Spin-polarized electrons in the n = 3 Landau level at ν = 1/7 with Rytova–Keldysh repulsion: bounds in the thermodynamic limit

Spin-polarized electrons are restricted to the n = 3 Landau level of the infinite plane, at filling ν = 1/7. In units of the magnetic length ℓ and e²/ℓ, the potential's Fourier transform is 2πf(q)/q with f = 1/(1 + 2 q), the level's form factor is F(q) exp(−q²/4) with F = 1 − (3/2) q² + (3/8) q⁴ − (1/48) q⁶, and a uniform background cancels the q = 0 term. Bound e, the least energy per particle of a translation-invariant state.

Bounds are rounded outwards (lower ones down, upper ones up). Gaps come from the printed numbers.

A full level has the exchange energy −X, with X = ½∫ f F² exp(−q²/2) dq ≈ 0.173843 (rounded up), and uniform Hartree–Fock has e₀ = −νX ≈ −0.02483. Fourier components b_G of the local filling add Σ b_G² U(G)/(2ν), where U is the direct minus the exchange potential. These periodic states (the crystals are triangular), averaged over translations, bound e from above. Each shows its first shells with |b_G| > 0.002, with U at the unrounded G, and r collects the other shells and the rounding.
Stripes of wave number 0.8, G ≈ 0.80, 1.60, 2.40: e₀ + (7/2)·[2·0.138²·(−0.298) + 2·0.124²·(−0.264) + 2·0.103²·(−0.259) + r] ≤ −0.130, with r ≈ −0.0052.
Electron crystal, G ≈ 1.02, 1.76, 2.04: e₀ + (7/2)·[6·0.110²·(−0.296) + 6·0.066²·(−0.268) + 6·0.051²·(−0.270) + r] ≤ −0.14644, with r ≈ −0.00204.
Two-electron bubbles, G ≈ 0.72, 1.25, 1.44: e₀ + (7/2)·[6·0.109²·(−0.269) + 6·0.059²·(−0.269) + 6·0.041²·(−0.261) + r] ≤ −0.138, with r ≈ −0.005.
Three-electron bubbles, G ≈ 0.59, 1.02, 1.18: e₀ + (7/2)·[6·0.109²·(−0.140) + 6·0.058²·(−0.296) + 6·0.039²·(−0.276) + r] ≤ −0.108, with r ≈ −0.0054.

The pair projector on relative angular momentum m has the Fourier transform 4π L_m(q²) exp(−q²/2), with Laguerre's L_m. A positive-definite interaction costs at least its Hartree energy less its self-energy, which for that projector is ν − (−1)^m per particle. Pairs with even m don't occur, so their energies can be changed freely, and the others can be lowered. So add any pair energies w_m with w_m ≤ 0 for odd m and P(q) = f F² + 2q Σ w_m L_m(q²) ≥ 0 for q ≥ 0. Then e ≥ −X − (6/7) Σ_even w_m + (8/7) Σ_odd w_m.
With w₀, …, w₈ = −0.0128, 0, −0.0035, −0.0024, −0.0057, −0.0053, −0.0074, −0.0028, 0.0001, Σ w_m L_m(x) = −0.0398 + 0.1267 x − 0.2649 x²/2! + 0.3186 x³/3! − 0.2342 x⁴/4! + 0.1029 x⁵/5! − 0.0242 x⁶/6! + 0.002 x⁷/7! + 0.0001 x⁸/8!, at x = q². An exact root count shows P ≥ 0, with local minima of 0.00025 at q ≈ 0.92, 0.0020 at q ≈ 1.96, 0.023 at q ≈ 3.08 and 3.0 at q ≈ 4.33. So e ≥ −0.173843 + (−6/7)·(−0.0293) + (8/7)·(−0.0105) ≥ −0.16073.

The table gives nearly the best such bound, with w_m to six places, as more m are used, so its rows are separate certificates that can beat the more coarsely rounded working above. It also describes the dual optimum (uncertified): the rings where P = 0, which carry all its structure factor, and its pairs per particle in each channel, which would be 2/7 without correlations.
m ≤ | e ≥ | gap | first rings, q | pairs, m = 1, 3, … | time
0 | −0.17385 | 23% | – | – | 40 ms
2 | −0.17385 | 23% | – | – | 90 ms
4 | −0.17385 | 23% | – | – | 0.1 s
6 | −0.17385 | 23% | – | – | 0.1 s
8 | −0.15997 | 11% | 0.92, 1.97, 3.09 | 0.27, 0, 0, 0 | 0.3 s
12 | −0.15502 | 7.1% | 0.97, 1.82, 2.69 | 0.07, 0, 0, 0 | 0.4 s
20 | −0.15490 | 7.0% | 0.98, 1.82, 2.66 | 0.06, 0, 0, 0 | 0.6 s
32 | −0.15483 | 6.9% | 0.98, 1.79, 2.16 | 0.05, 0, 0, 0 | 2 s
So −0.15483 ≤ e ≤ −0.14644, with the lower bound from the row m ≤ 32, whose own certificate isn't printed. Gaps are shares of e₀ − (−0.14644) = 0.12161, and include the trial state's error.

Other fillings, with m ≤ 20:
ν | e ≥ | e ≤ | best state tried
1/6 | −0.15658 | −0.14514 | electron crystal
1/4 | −0.16178 | −0.15220 | two-electron bubbles
1/3 | −0.16534 | −0.15533 | three-electron bubbles
2/5 | −0.16692 | −0.15546 | three-electron bubbles
1/2 | −0.16887 | −0.15753 | stripes of wave number 0.85